A four-state model of the C2–S7 spin correlation in 2-thiouracil, bounded by hand

2-Thiouracil, C₄H₄N₂OS, is the planar ring NH–C(S)–NH–C(O)–CH–CH, numbered 1 to 6 in that order, with S7 on C2 and O8 on C4. The ring atoms lie on a circle in the yz plane, with z pointing from its centre to N1 and numbers increasing from +z towards +y, and outside bonds are radial. It has N1–C2 = 1.37, C2–N3 = 1.37, N3–C4 = 1.40, C4–C5 = 1.47, C5–C6 = 1.36, C6–N1 = 1.37, C2–S7 = 1.67, C4–O8 = 1.22, N–H = 1.01 and C–H = 1.09 Å. Take the Coulomb Hamiltonian Ĥ of 10 π electrons (56 more are frozen) in 8 orbitals: π₁² π₂² π₃² π₄² π₅² of Hartree–Fock (RHF) in cc-pVDZ, and the 3 virtual π combinations closest to the STO-3G space. A is the C2–S7 spin correlation, the scalar product of the π spins on the two atoms. Atomic orbitals are the valence STO-3G functions, projected on the active orbitals and Löwdin-orthogonalized.

Keep only the RHF determinant Φ and the normalized parts π₄² → π₆² of ĤΦ, π₅ → π₇ of AΦ and π₃ π₄ → π₆ π₈ of ĤΦ. In that order, rounding defines a finite model. With rows separated by semicolons, the energy above Φ's, in 0.01 Eh, is
H = [0, 5, 0, 6; 5, 71, 0, −9; 0, 0, 34, 0; 6, −9, 0, 111],
and A = −0.16726 + 0.001B, with
B = [0, 12, 144, −13; 12, 137, 0, 7; 144, 0, −3, 0; −13, 7, 0, 102].
Enclose ⟨B⟩ in the lowest eigenvector ψ of H, whose eigenvalue is E₀. Bounds are rounded outwards.

The bounds on s² and 2sΔ, and the second proof's energy U, are rounded up before they are used. Widths and the percentage come from the printed numbers.

Without its first row and column, H has Gershgorin discs that start at 71 − 9 = 62, 34 and 111 − 9 = 102. By interlacing, its second eigenvalue is at least β = 34. The discs of B give −169 ≤ B ≤ 169. A trial vector with mean energy U and variance σ² is within an angle of ψ whose sine s obeys s² ≤ σ²/(σ² + (β − U)²). If B has mean b and variance Δ² in it, splitting ψ along and across it gives b − 2sΔ − s²(b + 169) ≤ ⟨B⟩ ≤ b + 2sΔ + s²(169 − b).

Φ itself has U = b = 0, σ² = 5² + 6² = 61 and Δ² = 12² + 144² + 13² = 21049. So s² ≤ 61/(61 + 34²) ≈ 0.0502, 2sΔ ≤ 65.1, and ⟨B⟩ lies in [−74, 74].

First-order perturbation theory gives (1, −5/71, 0/34, −6/111), and 20 times that rounds to v = (20, −1, 0, −1). Then v·v = 402, Hv = (−11, 38, 0, 18) and Bv = (1, 96, 2880, −369), so U = −276/402 ≈ −0.68657, σ² = 1889/402 − U² ≈ 4.2276, b = 293/402 ≈ 0.729 and Δ² = 8439778/402 − b² ≈ 20990. So s² ≤ 4.2276/(4.2276 + 34.687²) ≈ 0.00351, 2sΔ ≤ 17.2, and ⟨B⟩ lies in [−18, 19].

Correcting each entry but the first by its residual over H_ii − U gives (20, −1 − 37.3/71.7, 0/34.7, −1 − 17.3/111.7), and 5 times that rounds to v = (100, −8, 0, −6). Then v·v = 10100, Hv = (−76, −14, 0, 6) and Bv = (−18, 62, 14400, −1968), so U = −7524/10100 ≈ −0.7449505, σ² = 6008/10100 − U² ≈ 0.039900, b = 9512/10100 ≈ 0.942 and Δ² = 211237192/10100 − b² ≈ 20910. So s² ≤ 0.039900/(0.039900 + 34.745²) ≈ 3.31×10⁻⁵, 2sΔ ≤ 1.67, and ⟨B⟩ lies in [−0.8, 2.7].

A second proof needs no gap. If H + λB − L is positive, its mean in ψ gives λ⟨B⟩ ≥ L − E₀ ≥ L − U, with U = −0.74495 from the last v. Each L is just under the lowest eigenvalue of H + λB, found numerically, at the best of 12 round λ of each sign. For λ = 0.001 and L = −0.74516 that matrix is [0.74516, 5.012, 0.144, 5.987; 5.012, 71.88216, 0, −8.993; 0.144, 0, 34.74216, 0; 5.987, −8.993, 0, 111.84716]. Eliminating from the last row up, exactly but shown rounded, leaves [0.424685, 5.493381, 0.144; 5.493381, 71.159084, 0; 0.144, 0, 34.74216], then [0.424089, 5.493381; 5.493381, 71.159084], and finally 0.424089 − 5.493381²/71.159084 ≈ 7×10⁻⁶. All pivots are positive, so ⟨B⟩ ≥ (−0.74516 + 0.74495)/0.001 = −0.21.

For λ = −0.001 and L = −0.74705 that matrix is [0.74705, 4.988, −0.144, 6.013; 4.988, 71.61005, 0, −9.007; −0.144, 0, 34.75005, 0; 6.013, −9.007, 0, 111.64505]. Eliminating from the last row up, exactly but shown rounded, leaves [0.423201, 5.473101, −0.144; 5.473101, 70.883407, 0; −0.144, 0, 34.75005], then [0.422604, 5.473101; 5.473101, 70.883407], and finally 0.422604 − 5.473101²/70.883407 ≈ 1×10⁻⁵. All pivots are positive, so ⟨B⟩ ≤ (−0.74705 + 0.74495)/(−0.001) = 2.1.

The second proof's interval is 1.5 times narrower than the first proof's best. Together they put ⟨B⟩ in [−0.21, 2.1], and this model's ⟨A⟩ in [−0.16747, −0.16516]. Diagonalization (uncertified) gives E₀ = −0.74550, a second eigenvalue of 34.0 against β = 34, and ⟨B⟩ = 0.943, of whose size the width is 245%. With all ¹A′ states of these orbitals, ⟨A⟩ would be −0.2069; the bounds cover neither the truncation nor the rounding.